Example 1. Bounds on the energy as C–H3, C–H4 and C–H5 change: the methylthiyl radical, in 6-31G

The methylthiyl radical (CH₃S, SMILES C[S]). Its nuclei are fixed at these points, in Å:
C 0 1.105 0
S 0 −0.687 0
H3 −0.514 1.457 −0.891
H4 −0.514 1.457 0.891
H5 1.028 1.457 0
We keep 13 electrons in 22 localized ROHF/6-31G orbitals of the doublet, and freeze 12 core electrons. They are 6 filled, 1 half filled, 4 empty valence and 11 outer. We vary C–H3, C–H4 and C–H5, and find the orbitals anew at each point.

At each point H is the Hamiltonian in those orbitals, defined by its integrals rounded to doubles, and E₀ is its lowest doublet energy, in this finite basis and not the continuum. Energies are in millihartree, measured from −437.06035 hartree. Hartree–Fock means the solution that our iterations reach, which need not be the lowest. Bounds are proved, rounding errors included, and other numbers are only computed. The bounds are rounded outwards, and the windows between them come from the printed numbers. A solve can stop short of its optimum, usually by under 0.1 millihartree, so two solves of the same program can differ slightly.

A lower bound L comes from a semidefinite program that writes H − L as a sum of squares, plus terms that vanish at this electron number and spin. The P, Q and G conditions supply the squares O†O in which O is a sum of terms a_p a_q (P), of terms a†_p a†_q (Q), or of terms a†_p a_q and a constant (G). The T2′ condition supplies (C + u)†(C + u) + (C + v)(C + v)†, whose three-body parts cancel. Here C is a sum of cubic terms a†_p a_q a_r, and u and v are sums of single annihilators. We take the state with S_z = S, and use the terms of T2′ that change S_z by ½. The dual program minimizes the energy over one- and two-electron density matrices that give the vanishing terms a zero mean and no allowed square a negative one. No real state need have these relaxed density matrices. A square's mean is a quadratic form in its coefficients, so each condition says that this form's matrix has no negative eigenvalue. To write it, we normal-order the terms with respect to Hartree–Fock, and count distinct products of spin-orbital operators as orthonormal.

In the tables of lower bounds, each row adds its own conditions to P, Q and G. Some rows restrict the index triples pqr of C, but not u and v. Occupied means filled or half filled in Hartree–Fock, and outer orbitals are the empty ones beyond the valence shells. Before the bound comes the lowest eigenvalue of the added matrix at the relaxed density matrices of P, Q and G, in thousandths. A negative eigenvalue is a violation, and any above −0.05 is shown as 0. The charge is the net charge of H3, H4 and H5, from intrinsic atomic orbitals (built on a minimal ANO-RCC basis), with each outer orbital counted on its own atom.

Upper bounds come from selected-CI trial states of up to about a million determinants. For each state we try two or more choices of orbitals and starting point, suggested by a rough solve with T2′ in full, and keep the most promising. The number in brackets after each upper bound is the state's second-order perturbation correction, which estimates how far the bound is from the truth, unless the search has missed a lower state. Where a second-order correction has too many terms to sum, we estimate it from a random sample of them. After the rough solve, each solve starts near the trial state's density matrices or from an earlier solution, so a relaxed value that hardly affects the lower bound can stay too close to the trial state's.

To gauge the correlation, we look at some of the strongest pair excitations, which move both electrons of a filled orbital i to an empty one a. Each couples to Hartree–Fock by K = (ia|ia) and lies Δ above it, so mixing in that one alone changes the energy by Δ/2 − √(Δ²/4 + K²). We also test some standard approximations, for the same H, against the bounds, and round them towards the bounds. The Hartree–Fock and coupled-cluster equations have several solutions, and we give the ones that our iterations reach. Our Hartree–Fock solution need not be the lowest, and the approximations' errors depend on it. A leading U means that the method starts from unrestricted Hartree–Fock. Such a method mixes spins, so it may describe a lower state of another spin. We seek an unrestricted Hartree–Fock solution from ten random starts, go on with the most promising, and give it wherever it converges to more than 0.1 below the restricted one. We discard a search that doesn't converge, even if it has already gone far lower.

At 1.09 Å.
Hartree–Fock gives 0.0, and unrestricted −1.0 with ⟨S²⟩ = 0.75.
Pair excitations: σ(C–H5) → σ*(C–H5) has K = 157 and Δ = 1701, which give −14.4; σ(C–H3) → σ*(C–H3) has K = 155 and Δ = 1713, which give −13.9.
Approximations: MP2 −128.2, CCSD −151.1, CCSD(T) −153.8, UMP2 −128.4, UCCSD −151.1, UCCSD(T) −153.8.
The trial state has the natural occupations …, 1.97, 1.96, 1.00, 0.04, 0.02, … and the charge 0.39, and gives E₀ ≤ −153.8 (−0.42).
conditions | T2′ triples | lowest eigenvalue | E₀ ≥ | window | relaxed charge
P, Q and G alone | 0 | – | −207.1 | 53.3 | 0.38
T2′ with a repeated index | 1408 | −10.7 | −199.1 | 45.3 | 0.39
T2′ in full | 10648 | −31.4 | −156.0 | 2.2 | 0.39
Too high: MP2 by at least 25.6, CCSD by at least 2.7, UMP2 by at least 25.4 and UCCSD by at least 2.7. Between the bounds or within 0.1 of them: CCSD(T) and UCCSD(T).

At 1.25 Å, where the nuclei that differ from the full geometry above are at H3 −0.591 1.51 −1.024; H4 −0.591 1.51 1.024; H5 1.183 1.51 0.
Hartree–Fock gives 44.5, and unrestricted 43.3 with ⟨S²⟩ = 0.76.
Pair excitations: σ(C–H5) → σ*(C–H5) has K = 159 and Δ = 1336, which give −18.7; σ(C–H3) → σ*(C–H3) has K = 156 and Δ = 1355, which give −17.7.
Approximations: MP2 −94.2, CCSD −120.1, CCSD(T) −123.7, UMP2 −94.4, UCCSD −120.1, UCCSD(T) −123.7.
The trial state has the natural occupations …, 1.95, 1.95, 1.00, 0.04, 0.04, … and the charge 0.31, and gives E₀ ≤ −123.7 (−0.52).
conditions | T2′ triples | lowest eigenvalue | E₀ ≥ | window | relaxed charge
P, Q and G alone | 0 | – | −181.8 | 58.1 | 0.30
T2′ with a repeated index | 1408 | −14.2 | −172.6 | 48.9 | 0.31
T2′ in full | 10648 | −41.0 | −126.3 | 2.6 | 0.31
Too high: MP2 by at least 29.5, CCSD by at least 3.6, UMP2 by at least 29.3 and UCCSD by at least 3.6. Between the bounds or within 0.1 of them: CCSD(T) and UCCSD(T).

At 1.45 Å, where the nuclei that differ from the full geometry above are at H3 −0.686 1.574 −1.188; H4 −0.686 1.574 1.188; H5 1.372 1.574 0.
Hartree–Fock gives 152.8, and unrestricted 150.9 with ⟨S²⟩ = 0.78.
Pair excitations: σ(C–H5) → σ*(C–H5) has K = 160 and Δ = 1013, which give −24.7; σ(C–H3) → σ*(C–H3) has K = 156 and Δ = 1037, which give −23.0.
Approximations: MP2 −0.1, CCSD −31.8, CCSD(T) −37.2, UMP2 0.2, UCCSD −31.8, UCCSD(T) −37.1.
The trial state has the natural occupations …, 1.93, 1.93, 1.00, 0.06, 0.06, … and the charge 0.23, and gives E₀ ≤ −37.3 (−0.71).
conditions | T2′ triples | lowest eigenvalue | E₀ ≥ | window | relaxed charge
P, Q and G alone | 0 | – | −103.0 | 65.7 | 0.22
T2′ with a repeated index | 1408 | −18.5 | −92.9 | 55.6 | 0.22
T2′ in full | 10648 | −57.0 | −40.9 | 3.6 | 0.23
Too high: MP2 by at least 37.2, CCSD by at least 5.5, CCSD(T) by at least 0.1, UMP2 by at least 37.5, UCCSD by at least 5.5 and UCCSD(T) by at least 0.2.

At 1.75 Å, where the nuclei that differ from the full geometry above are at H3 −0.828 1.672 −1.434; H4 −0.828 1.672 1.434; H5 1.656 1.672 0.
Hartree–Fock gives 330.1, and unrestricted 297.8 with ⟨S²⟩ = 1.76.
Pair excitations: σ(C–H5) → σ*(C–H5) has K = 160 and Δ = 687, which give −35.4; σ(C–H3) → σ*(C–H3) has K = 153 and Δ = 730, which give −30.8.
Approximations: MP2 150.6, CCSD 104.7, CCSD(T) 93.9, UMP2 172.5, UCCSD 105.3, UCCSD(T) 96.1.
The trial state has the natural occupations …, 1.87, 1.83, 1.01, 0.17, 0.11, … and the charge 0.13, and gives E₀ ≤ 93.2 (−1.3).
conditions | T2′ triples | lowest eigenvalue | E₀ ≥ | window | relaxed charge
P, Q and G alone | 0 | – | 10.9 | 82.3 | 0.10
T2′ with a repeated index | 1408 | −32.7 | 21.8 | 71.4 | 0.10
T2′ in full | 10648 | −87.6 | 85.3 | 7.9 | 0.12
Too high: MP2 by at least 57.4, CCSD by at least 11.5, CCSD(T) by at least 0.7, UMP2 by at least 79.3, UCCSD by at least 12.1 and UCCSD(T) by at least 2.9.

At 2.10 Å, where the nuclei that differ from the full geometry above are at H3 −0.993 1.786 −1.721; H4 −0.993 1.786 1.721; H5 1.987 1.786 0.
Hartree–Fock gives 503.2, and unrestricted 346.8 with ⟨S²⟩ = 2.43.
Pair excitations: σ(C–H5) → σ*(C–H5) has K = 130 and Δ = 397, which give −38.8; σ(C–S) → σ*(C–S) has K = 127 and Δ = 1237, which give −12.9.
Approximations: MP2 284.3, CCSD 195.5, CCSD(T) 172.9, UMP2 237.1, UCCSD 186.9, UCCSD(T) 177.7.
The trial state has the natural occupations …, 1.86, 1.35, 1.04, 0.64, 0.15, … and the charge 0.02, and gives E₀ ≤ 172.8 (−2.0).
conditions | T2′ triples | lowest eigenvalue | E₀ ≥ | window | relaxed charge
P, Q and G alone | 0 | – | 82.6 | 90.2 | 0.00
T2′ with a repeated index | 1408 | −43.0 | 93.9 | 78.9 | 0.01
T2′ in full | 10648 | −120.2 | 160.3 | 12.5 | 0.01
Too high: MP2 by at least 111.5, CCSD by at least 22.7, CCSD(T) by at least 0.1, UMP2 by at least 64.3, UCCSD by at least 14.1 and UCCSD(T) by at least 4.9.

At 2.55 Å, where the nuclei that differ from the full geometry above are at H3 −1.206 1.931 −2.089; H4 −1.206 1.931 2.089; H5 2.413 1.931 0.
Hartree–Fock gives 617.0, and unrestricted 354.7 with ⟨S²⟩ = 2.43.
Pair excitations: p(C) − s(H3) − s(H4) + s(H5) → s(H3) + s(H4) + s(H5) has K = 140 and Δ = 130, which give −89.4; πz(C–S) → πz*(C–S) has K = 96 and Δ = 606, which give −14.8.
Approximations: MP2 306.7, CCSD 191.6, CCSD(T) 179.0, UMP2 238.1, UCCSD 190.2, UCCSD(T) 180.6.
The trial state has the natural occupations …, 1.89, 1.04, 1.00, 0.96, 0.12, … and the charge 0.00, and gives E₀ ≤ 176.8 (−0.75).
conditions | T2′ triples | lowest eigenvalue | E₀ ≥ | window | relaxed charge
P, Q and G alone | 0 | – | 111.8 | 65.0 | −0.03
T2′ with a repeated index | 1408 | −42.9 | 121.4 | 55.4 | −0.02
T2′ in full | 10648 | −108.4 | 171.0 | 5.8 | −0.01
Too high: MP2 by at least 129.9, CCSD by at least 14.8, CCSD(T) by at least 2.2, UMP2 by at least 61.3, UCCSD by at least 13.4 and UCCSD(T) by at least 3.8.

The best bounds put the energy relative to 1.09 Å in these intervals.
point | at least | at most
1.25 Å | 27.5 | 32.3
1.45 Å | 112.9 | 118.7
1.75 Å | 239.1 | 249.2
2.10 Å | 314.1 | 328.8
2.55 Å | 324.8 | 332.8
They prove that 1.09 Å is the lowest of these points.

Example 2. Bounds on the energy as C1–H6 changes: the radical anion of vinylacetylene, in the valence orbitals of 6-31G

The definitions and methods carry over from above, with every symbol now referring to this example.

C₄H₄⁻, the radical anion of vinylacetylene (SMILES C=CC#C, with its heavy atoms numbered from the left). Its nuclei are fixed at these points, in Å:
C1 −0.017 −0.359 −1.692
C2 0.012 0.487 −0.576
C3 −0.109 0.111 0.732
C4 0.162 −0.195 1.914
H5 0.097 0.033 −2.695
H6 0.022 −1.435 −1.584
H7 0.022 1.565 −0.779
H8 −0.433 −0.422 2.789
We keep 21 electrons in 20 localized ROHF/6-31G valence orbitals of the doublet, freeze 8 core electrons and leave out everything beyond the span of the intrinsic atomic orbitals (built on a minimal ANO-RCC basis). They are 10 filled, 1 half filled and 9 empty valence. We vary C1–H6, and find the orbitals anew at each point.

Energies are in millihartree, measured from −153.56723 hartree.

The T1 condition supplies C†C + CC† with C a sum of terms a_p a_q a_r. We take the state with S_z = S, and call cubic terms doublet or quartet as they change S_z by ½ or 3/2. The quartet part of T2′ has no u or v, so it is plain T2.

In the tables of lower bounds, each row adds its own conditions to P, Q and G. T2′ there means its doublet part. Occupied means filled or half filled in Hartree–Fock. Before the bound comes the lowest eigenvalue of the added matrix at the relaxed density matrices of P, Q and G (in the last row, of T1 and the T2 quartet at those of T2′), in thousandths. The charge is the net charge of H6, from intrinsic atomic orbitals (built on a minimal ANO-RCC basis), with each outer orbital counted on its own atom.

Our Hartree–Fock solution need not be the lowest, and the approximations' errors depend on it.

At 1.08 Å.
Hartree–Fock gives 0.0, and unrestricted −6.1 with ⟨S²⟩ = 0.81.
Pair excitations: π(C3–C4) → π*(C3–C4) has K = 136 and Δ = 782, which give −23.0; σ(C2–H7) → σ*(C2–H7) has K = 158 and Δ = 1737, which give −14.3.
Approximations: MP2 −206.0, CCSD −246.2, CCSD(T) −250.3, UMP2 −205.1, UCCSD −246.5, UCCSD(T) −250.3.
The trial state has the natural occupations …, 1.95, 1.93, 1.01, 0.07, 0.07, … and the charge 0.06, and gives E₀ ≤ −250.9 (−0.89).
conditions | T2′ triples | lowest eigenvalue | E₀ ≥ | window | relaxed charge
P, Q and G alone | 0 | – | −342.8 | 91.9 | 0.06
T1 | – | −19.3 | −297.2 | 46.3 | 0.06
T2′ with p empty and q and r occupied, or the reverse | 1980 | −26.1 | −312.1 | 61.2 | 0.06
T2′ with p occupied | 4400 | −37.9 | −279.5 | 28.6 | 0.06
T2′ with at least one index occupied | 7271 | −45.5 | −256.6 | 5.7 | 0.06
T2′ in full | 8000 | −53.1 | −254.9 | 4.0 | 0.06
T2′, T1 and the T2 quartet | – | 0 | −254.9 | 4.0 | 0.06
Too high: MP2 by at least 44.9, CCSD by at least 4.7, CCSD(T) by at least 0.6, UMP2 by at least 45.8, UCCSD by at least 4.4 and UCCSD(T) by at least 0.6.

At 1.25 Å, where the nuclei that differ from the full geometry above are at H6 0.028 −1.602 −1.566.
Hartree–Fock gives 15.1, and unrestricted 8.8 with ⟨S²⟩ = 0.81.
Pair excitations: π(C3–C4) → π*(C3–C4) has K = 136 and Δ = 782, which give −23.0; σ(C1–H6) → σ*(C1–H6) has K = 158 and Δ = 1370, which give −18.0.
Approximations: MP2 −194.9, CCSD −236.9, CCSD(T) −241.2, UMP2 −193.9, UCCSD −237.2, UCCSD(T) −241.1.
The trial state has the natural occupations …, 1.95, 1.93, 1.01, 0.07, 0.07, … and the charge 0.02, and gives E₀ ≤ −241.7 (−1.0).
conditions | T2′ triples | lowest eigenvalue | E₀ ≥ | window | relaxed charge
P, Q and G alone | 0 | – | −335.5 | 93.8 | 0.02
T1 | – | −20.2 | −289.4 | 47.7 | 0.02
T2′ with p empty and q and r occupied, or the reverse | 1980 | −27.1 | −304.4 | 62.7 | 0.01
T2′ with p occupied | 4400 | −39.6 | −270.9 | 29.2 | 0.02
T2′ with at least one index occupied | 7271 | −48.0 | −247.7 | 6.0 | 0.02
T2′ in full | 8000 | −55.8 | −245.9 | 4.2 | 0.02
T2′, T1 and the T2 quartet | – | 0 | −245.9 | 4.2 | 0.02
Too high: MP2 by at least 46.8, CCSD by at least 4.8, CCSD(T) by at least 0.5, UMP2 by at least 47.8, UCCSD by at least 4.5 and UCCSD(T) by at least 0.6.

At 1.50 Å, where the nuclei that differ from the full geometry above are at H6 0.037 −1.85 −1.542.
Hartree–Fock gives 59.9, and unrestricted 53.2 with ⟨S²⟩ = 0.82.
Pair excitations: σ(C1–H6) → σ*(C1–H6) has K = 157 and Δ = 984, which give −24.4; π(C3–C4) → π*(C3–C4) has K = 136 and Δ = 780, which give −23.0.
Approximations: MP2 −156.0, CCSD −201.2, CCSD(T) −205.9, UMP2 −154.8, UCCSD −201.6, UCCSD(T) −205.8.
The trial state has the natural occupations …, 1.94, 1.93, 1.01, 0.07, 0.07, … and the charge −0.05, and gives E₀ ≤ −206.3 (−1.2).
conditions | T2′ triples | lowest eigenvalue | E₀ ≥ | window | relaxed charge
P, Q and G alone | 0 | – | −303.6 | 97.3 | −0.06
T1 | – | −21.7 | −256.6 | 50.3 | −0.05
T2′ with p empty and q and r occupied, or the reverse | 1980 | −28.7 | −272.6 | 66.3 | −0.06
T2′ with p occupied | 4400 | −41.5 | −237.5 | 31.2 | −0.05
T2′ with at least one index occupied | 7271 | −55.0 | −213.0 | 6.7 | −0.05
T2′ in full | 8000 | −64.6 | −211.0 | 4.7 | −0.05
T2′, T1 and the T2 quartet | – | −0.1 | −211.0 | 4.7 | −0.05
Too high: MP2 by at least 50.3, CCSD by at least 5.1, CCSD(T) by at least 0.4, UMP2 by at least 51.5, UCCSD by at least 4.7 and UCCSD(T) by at least 0.5.

At 1.80 Å, where the nuclei that differ from the full geometry above are at H6 0.048 −2.149 −1.512.
Hartree–Fock gives 114.2, and unrestricted 106.0 with ⟨S²⟩ = 1.04.
Pair excitations: π(C3–C4) → π*(C3–C4) has K = 137 and Δ = 777, which give −23.4; σ(C1–H6) → σ*(C1–H6) has K = 134 and Δ = 760, which give −22.9.
Approximations: MP2 −109.0, CCSD −156.8, CCSD(T) −162.4, UMP2 −99.0, UCCSD −156.9, UCCSD(T) −162.0.
The trial state has the natural occupations …, 1.93, 1.90, 1.01, 0.11, 0.07, … and the charge −0.15, and gives E₀ ≤ −162.4 (−1.8).
conditions | T2′ triples | lowest eigenvalue | E₀ ≥ | window | relaxed charge
P, Q and G alone | 0 | – | −268.3 | 105.9 | −0.16
T1 | – | −24.5 | −218.4 | 56.0 | −0.16
T2′ with p empty and q and r occupied, or the reverse | 1980 | −30.5 | −238.8 | 76.4 | −0.17
T2′ with p occupied | 4400 | −43.7 | −200.4 | 38.0 | −0.16
T2′ with at least one index occupied | 7271 | −62.5 | −171.3 | 8.9 | −0.15
T2′ in full | 8000 | −70.5 | −168.7 | 6.3 | −0.15
T2′, T1 and the T2 quartet | – | −2.1 | −168.6 | 6.2 | −0.15
Too high: MP2 by at least 53.4, CCSD by at least 5.6, UMP2 by at least 63.4, UCCSD by at least 5.5 and UCCSD(T) by at least 0.4. Between the bounds or within 0.1 of them: CCSD(T).

At 2.20 Å, where the nuclei that differ from the full geometry above are at H6 0.063 −2.546 −1.472.
Hartree–Fock gives 117.3, and unrestricted 116.0 with ⟨S²⟩ = 0.99.
Pair excitations: π(C3–C4) → π*(C3–C4) has K = 139 and Δ = 775, which give −24.2; π′(C3–C4) → π*′(C3–C4) has K = 119 and Δ = 917, which give −15.2.
Approximations: MP2 −102.5, CCSD −141.1, CCSD(T) −146.9, UMP2 −91.8, UCCSD −141.1, UCCSD(T) −146.3.
The trial state has the natural occupations …, 1.93, 1.90, 1.01, 0.11, 0.08, … and the charge −0.23, and gives E₀ ≤ −147.4 (−1.2).
conditions | T2′ triples | lowest eigenvalue | E₀ ≥ | window | relaxed charge
P, Q and G alone | 0 | – | −252.9 | 105.5 | −0.22
T1 | – | −34.6 | −202.3 | 54.9 | −0.23
T2′ with p empty and q and r occupied, or the reverse | 1980 | −27.6 | −219.9 | 72.5 | −0.23
T2′ with p occupied | 4400 | −46.1 | −186.7 | 39.3 | −0.21
T2′ with at least one index occupied | 7271 | −59.4 | −156.2 | 8.8 | −0.23
T2′ in full | 8000 | −64.4 | −153.1 | 5.7 | −0.23
T2′, T1 and the T2 quartet | – | −2.0 | −153.0 | 5.6 | −0.23
Too high: MP2 by at least 44.9, CCSD by at least 6.3, CCSD(T) by at least 0.5, UMP2 by at least 55.6, UCCSD by at least 6.3 and UCCSD(T) by at least 1.1.

At 2.65 Å, where the nuclei that differ from the full geometry above are at H6 0.078 −2.994 −1.426.
Hartree–Fock gives 117.7, and unrestricted 117.6 with ⟨S²⟩ = 0.79.
Pair excitations: π(C3–C4) → π*(C3–C4) has K = 139 and Δ = 776, which give −24.1; π′(C3–C4) → π*′(C3–C4) has K = 117 and Δ = 927, which give −14.5.
Approximations: MP2 −98.4, CCSD −136.3, CCSD(T) −141.9, UMP2 −96.9, UCCSD −136.3, UCCSD(T) −141.8.
The trial state has the natural occupations …, 1.93, 1.90, 1.00, 0.11, 0.08, … and the charge −0.11, and gives E₀ ≤ −142.4 (−1.1).
conditions | T2′ triples | lowest eigenvalue | E₀ ≥ | window | relaxed charge
P, Q and G alone | 0 | – | −244.6 | 102.2 | −0.13
T1 | – | −29.7 | −195.7 | 53.3 | −0.12
T2′ with p empty and q and r occupied, or the reverse | 1980 | −27.2 | −208.7 | 66.3 | −0.15
T2′ with p occupied | 4400 | −46.2 | −180.0 | 37.6 | −0.11
T2′ with at least one index occupied | 7271 | −58.1 | −150.7 | 8.3 | −0.12
T2′ in full | 8000 | −60.8 | −147.7 | 5.3 | −0.11
T2′, T1 and the T2 quartet | – | −1.0 | −147.7 | 5.3 | −0.11
Too high: MP2 by at least 44.0, CCSD by at least 6.1, CCSD(T) by at least 0.5, UMP2 by at least 45.5, UCCSD by at least 6.1 and UCCSD(T) by at least 0.6.

The best bounds put the energy relative to 1.08 Å in these intervals.
point | at least | at most
1.25 Å | 5.0 | 13.2
1.50 Å | 39.9 | 48.6
1.80 Å | 82.3 | 92.5
2.20 Å | 97.9 | 107.5
2.65 Å | 103.2 | 112.5
They prove that 1.08 Å is the lowest of these points.